Proving Temple's hypothesis for ¹A′, ³A′ and ³A″ in Li₂H⁵⁺ (isosceles triangle with apex angle 120°, R = 0.6 bohr)

Two electrons move in the continuum around fixed nuclei: Li(1) and H are each a distance R from Li(2), at an angle of 120°, where R = 0.6. In atomic units Ĥ = h₁ + h₂ + 1/r₁₂, with h = −∇²/2 − 3/r_Li(1) − 3/r_Li(2) − 1/r_H. Energies omit the nuclear repulsion, 3/0.6 + 9/0.6 + 3/1.039 ≈ 22.887. The point group is Cs, with Li(1) at (0.39, 0, 0), Li(2) at (−0.20, −0.11, 0) and H at (−0.59, 0.34, 0). In each of the sectors ¹A′ (totally symmetric), ³A′ and ³A″ (transforming like z), the levels are E₀ ≤ E₁ ≤ …, with each multiplet counted once. How much repulsion must a bound on E₁ keep for Temple's inequality to bound E₀?

Bounds are rounded outwards (lower ones and ρ down, upper ones up). Gaps and widths come from the printed numbers, and the gaps are rounded up.

For a normalized ψ of K symmetrized correlated Gaussians, λ = ⟨Ĥ⟩ is an upper bound and r = (Ĥ − λ)ψ is the residual. If λ < ρ ≤ E₁, then (Ĥ − E₀)(Ĥ − ρ) ≥ 0, which gives Temple's E₀ ≥ λ − ‖r‖²/(ρ − λ). Even with half its kinetic energy, h is certified to stay above −16.7. So with T the electrons' kinetic energy and any s > 0, Ĥ + c ≥ (T + s)/2 for c = 33.4 + s/2. Dividing the product by Ĥ + c discounts the residual's short wavelengths, and gives the weighted bound E₀ ≥ λ − μ(ρ + c)/(ρ − λ) for a certified μ ≥ 2⟨r|(T + s)⁻¹|r⟩. Both norms are rounded up far enough to cover the rounding of λ.

The states of h below −1.94 are counted by the eigenvalues above 1 of its Birman–Schwinger kernel. Expanding that in 1518 Sturmians, with a bound on the rest, shows that eigenvalue number 15 is at most 0.93, so there are only 14: 10×a′ + 4×a″. Gaussian orbitals |i⟩ approximate those, and 5×a′ + 2×a″ more, marked °, allow for correlation. Bounds on their residuals prove h ≥ Σ eᵢ|i⟩⟨i| − 1.94(1 − P), where P projects on all 21. These are the main ones used below, with their radius about the centre of charge, their mean inverse distance from each kind of centre (which shows where they sit) and their e:

orbital | √⟨r²⟩ | ⟨1/r_Li(1)⟩ | ⟨1/r_Li(2)⟩ | ⟨1/r_H⟩ | e
1a′ | 0.492 | 2.54 | 2.87 | 1.38 | −11.725
2a′ | 0.718 | 2.34 | 2.05 | 1.44 | −7.223
3a′ | 0.956 | 1.20 | 1.38 | 1.37 | −5.162
1a″ | 0.987 | 1.22 | 1.28 | 1.00 | −4.898
4a′ | 1.3 | 0.98 | 1.14 | 0.86 | −4.169
5a′ | 1.6 | 0.97 | 0.87 | 0.94 | −3.058
6a′ | 1.7 | 0.81 | 0.78 | 0.76 | −2.823
2a″ | 1.6 | 0.79 | 0.77 | 0.76 | −2.740
3a″ | 1.7 | 0.69 | 0.71 | 0.66 | −2.559
9a′ | 2.2 | 0.61 | 0.66 | 0.64 | −2.419
4a″ | 2.2 | 0.61 | 0.64 | 0.55 | −2.354
5a″° | 1.3 | 1.52 | 1.37 | 1.06 | −0.853
13a′° | 1.3 | 2.02 | 1.91 | 1.14 | −0.666
14a′° | 1.4 | 1.57 | 2.00 | 1.08 | −0.548

Without repulsion a configuration has its bare energy, the sum of its e. A state with an electron outside P is only known to lie above −11.725 − 1.94 = −13.665, a ceiling on every bound from these orbitals. Bazley's projection restores part of the repulsion: by Cauchy–Schwarz, 1/r₁₂ is at least the operator that is (Q r₁₂ Q)⁻¹ on a set Q of configurations and 0 elsewhere, so that replacement lowers every level. A bound is set either by an eigenvalue of the matrix inside Q or by something left outside. Q starts from the lowest two configurations. Each later step adds the lowest one outside if that holds the bound down, and otherwise the one that gains most at that step. The first few give a certificate: with their bare energies D on a diagonal and a rounded matrix M ≥ Q r₁₂ Q, completing squares in D + M⁻¹ − x leaves as many negative ones as there are eigenvalues below x. That is done with the exact M⁻¹ and shown rounded, without terms under 0.0005, and rounding M and x can leave it a little below the table's row for the same configurations. The conclusions use each table's last row, and not these short certificates. Each table also shows how far below λ the two bounds on E₀ fall with that ρ, rounded up.

¹A′ has 15·16/2 (a′⊗a′) + 6·7/2 (a″⊗a″) = 141 configurations. With K = 256 (46 s), λ = −21.4553395, ‖r‖² = 0.626, s = 5, c = 35.9 and μ = 1.09×10⁻⁵.

added to Q | its bare energy | ρ set by | ρ | ρ − λ | Temple gap | weighted gap
nothing |  | 1a′ 2a′ | −18.948 | 2.5073395 | 0.250 | 0.0000737
(1a′)² | −11.725 − 11.725 = −23.450 | 1a′ 2a′ | −18.948 | 2.5073395 | 0.250 | 0.0000737
1a′ 2a′ | −11.725 − 7.223 = −18.948 | Q's matrix | −17.421 | 4.0343395 | 0.156 | 0.0000500
1a′ 5a′ | −11.725 − 3.058 = −14.783 | Q's matrix | −17.391 | 4.0643395 | 0.155 | 0.0000497
1a′ 13a′° | −11.725 − 0.666 = −12.391 | Q's matrix | −17.354 | 4.1013395 | 0.153 | 0.0000493
1a′ 6a′ | −11.725 − 2.823 = −14.548 | Q's matrix | −17.328 | 4.1273395 | 0.152 | 0.0000491
1a′ 14a′° | −11.725 − 0.548 = −12.273 | Q's matrix | −17.312 | 4.1433395 | 0.152 | 0.0000489
all 141 |  | Q's matrix | −17.161 | 4.2943395 | 0.146 | 0.0000476

Dropping the repulsion already gives ρ > λ. For the first three, with x = −17.395:

rows of M | rows of M⁻¹, to four decimals | diagonal of D + M⁻¹ − x
0.628  −0.002  0.002 | 1.5924  0.0045  −0.0016 | −4.4626
−0.002  0.656  −0.156 | 0.0045  1.5621  0.1584 | 0.0091
0.002  −0.156  1.538 | −0.0016  0.1584  0.6663 | 3.2783

The quadratic form is about −4.463(v₁ − 0.001v₂)² + 3.278(v₃ + 0.048v₂)² + 0.0014v₂². Outside Q nothing is below 1a′ 3a′ at −16.887, so E₁ ≥ −17.395, against the table's −17.391.

³A′ has 15·14/2 (a′⊗a′) + 6·5/2 (a″⊗a″) = 120 configurations. With K = 256 (48 s), λ = −17.720100, ‖r‖² = 0.931, s = 5, c = 35.9 and μ = 2.51×10⁻⁵.

added to Q | its bare energy | ρ set by | ρ | ρ − λ | Temple gap | weighted gap
nothing |  | 1a′ 3a′ | −16.887 | 0.833100 | 1.12 | 0.000573
1a′ 2a′ | −11.725 − 7.223 = −18.948 | 1a′ 3a′ | −16.887 | 0.833100 | 1.12 | 0.000573
1a′ 3a′ | −11.725 − 5.162 = −16.887 | Q's matrix | −15.944 | 1.776100 | 0.525 | 0.000283
1a′ 9a′ | −11.725 − 2.419 = −14.144 | Q's matrix | −15.924 | 1.796100 | 0.519 | 0.000280
1a′ 14a′° | −11.725 − 0.548 = −12.273 | Q's matrix | −15.905 | 1.815100 | 0.513 | 0.000277
3a′ 4a′ | −5.162 − 4.169 = −9.331 | 1a′ 4a′ | −15.894 | 1.826100 | 0.510 | 0.000275
1a′ 4a′ | −11.725 − 4.169 = −15.894 | Q's matrix | −15.893 | 1.827100 | 0.510 | 0.000275
all 120 |  | Q's matrix | −15.844 | 1.876100 | 0.497 | 0.000269

Dropping the repulsion already gives ρ > λ. For the first three, with x = −15.925:

rows of M | rows of M⁻¹, to four decimals | diagonal of D + M⁻¹ − x
0.925  −0.020  0.001 | 1.0815  0.0208  0.0019 | −1.9415
−0.020  1.062  −0.245 | 0.0208  0.9681  0.1132 | 0.0061
0.001  −0.245  2.096 | 0.0019  0.1132  0.4903 | 2.2713

The quadratic form is about 2.271(v₃ + 0.001v₁ + 0.050v₂)² − 1.941(v₁ − 0.011v₂)² + 0.0007v₂². Outside Q nothing is below 1a′ 4a′ at −15.894, so E₁ ≥ −15.925, against the table's −15.924.

³A″ has 15·6 (a′⊗a″) = 90 configurations. With K = 256 (66 s), λ = −15.565649, ‖r‖² = 0.640, s = 10, c = 38.4 and μ = 4.21×10⁻⁵.

added to Q | its bare energy | ρ set by | ρ | ρ − λ | Temple gap | weighted gap
nothing |  | 1a′ 2a″ | −14.465 | 1.100649 | 0.582 | 0.000916
1a′ 1a″ | −11.725 − 4.898 = −16.623 | 1a′ 2a″ | −14.465 | 1.100649 | 0.582 | 0.000916
1a′ 2a″ | −11.725 − 2.740 = −14.465 | 1a′ 3a″ | −14.284 | 1.281649 | 0.500 | 0.000793
1a′ 3a″ | −11.725 − 2.559 = −14.284 | 1a′ 4a″ | −14.079 | 1.486649 | 0.431 | 0.000689
1a′ 4a″ | −11.725 − 2.354 = −14.079 | Q's matrix | −13.827 | 1.738649 | 0.369 | 0.000596
1a′ 5a″° | −11.725 − 0.853 = −12.578 | Q's matrix | −13.788 | 1.777649 | 0.361 | 0.000583
2a′ 1a″ | −7.223 − 4.898 = −12.121 | Q's matrix | −13.787 | 1.778649 | 0.360 | 0.000583
all 90 |  | Q's matrix | −13.779 | 1.786649 | 0.359 | 0.000581

Dropping the repulsion already gives ρ > λ. For the first three, with x = −13.828:

rows of M | rows of M⁻¹, to four decimals | diagonal of D + M⁻¹ − x
1.074  −0.022  −0.031 | 0.9319  0.0130  0.0171 | −1.8631
−0.022  1.569  0.008 | 0.0130  0.6375  −0.0028 | 0.0005
−0.031  0.008  1.685 | 0.0171  −0.0028  0.5938 | 0.1378

The quadratic form is about −1.863(v₁ − 0.007v₂ − 0.009v₃)² + 0.138(v₃ − 0.019v₂)² + 0.0006v₂². Outside Q nothing is below 1a′ 4a″ at −14.079, so E₁ ≥ −14.079.

Below, E₀ is enclosed by λ and the smallest gap. Separate Ritz calculations bound E₁ from above. The width of E₀'s enclosure is given relative to the ionization energy (the ion's ground energy, from a separate trial function, less this level's upper bound: −11.724 + 21.455 = 9.731 for ¹A′, −11.724 + 17.720 = 5.996 for ³A′, −11.724 + 15.565 = 3.841 for ³A″).

sector | leading configurations of E₀ → E₁ (uncertified) | E₀ | width | E₁ | E₁ − E₀
¹A′ | (1a′)² (99%) → 1a′ 2a′ (97%) | [−21.4553871, −21.4553395] | 0.00049% | [−17.161, −16.997] | [4.294, 4.459]
³A′ | 1a′ 2a′ (over 99%) → 1a′ 3a′ (98%) | [−17.720369, −17.720100] | 0.0045% | [−15.844, −15.813] | [1.876, 1.908]
³A″ | 1a′ 1a″ (98%) → 1a′ 2a″ (over 99%) | [−15.566230, −15.565649] | 0.015% | [−13.779, −13.726] | [1.786, 1.841]

The second Ritz value of ψ's Gaussians, −15.630 in ³A′ and −13.695 in ³A″, is above E₁ and would be a false ρ. The lowest triplet is ³A′, as the same methods give ³A″ ≥ −15.566230.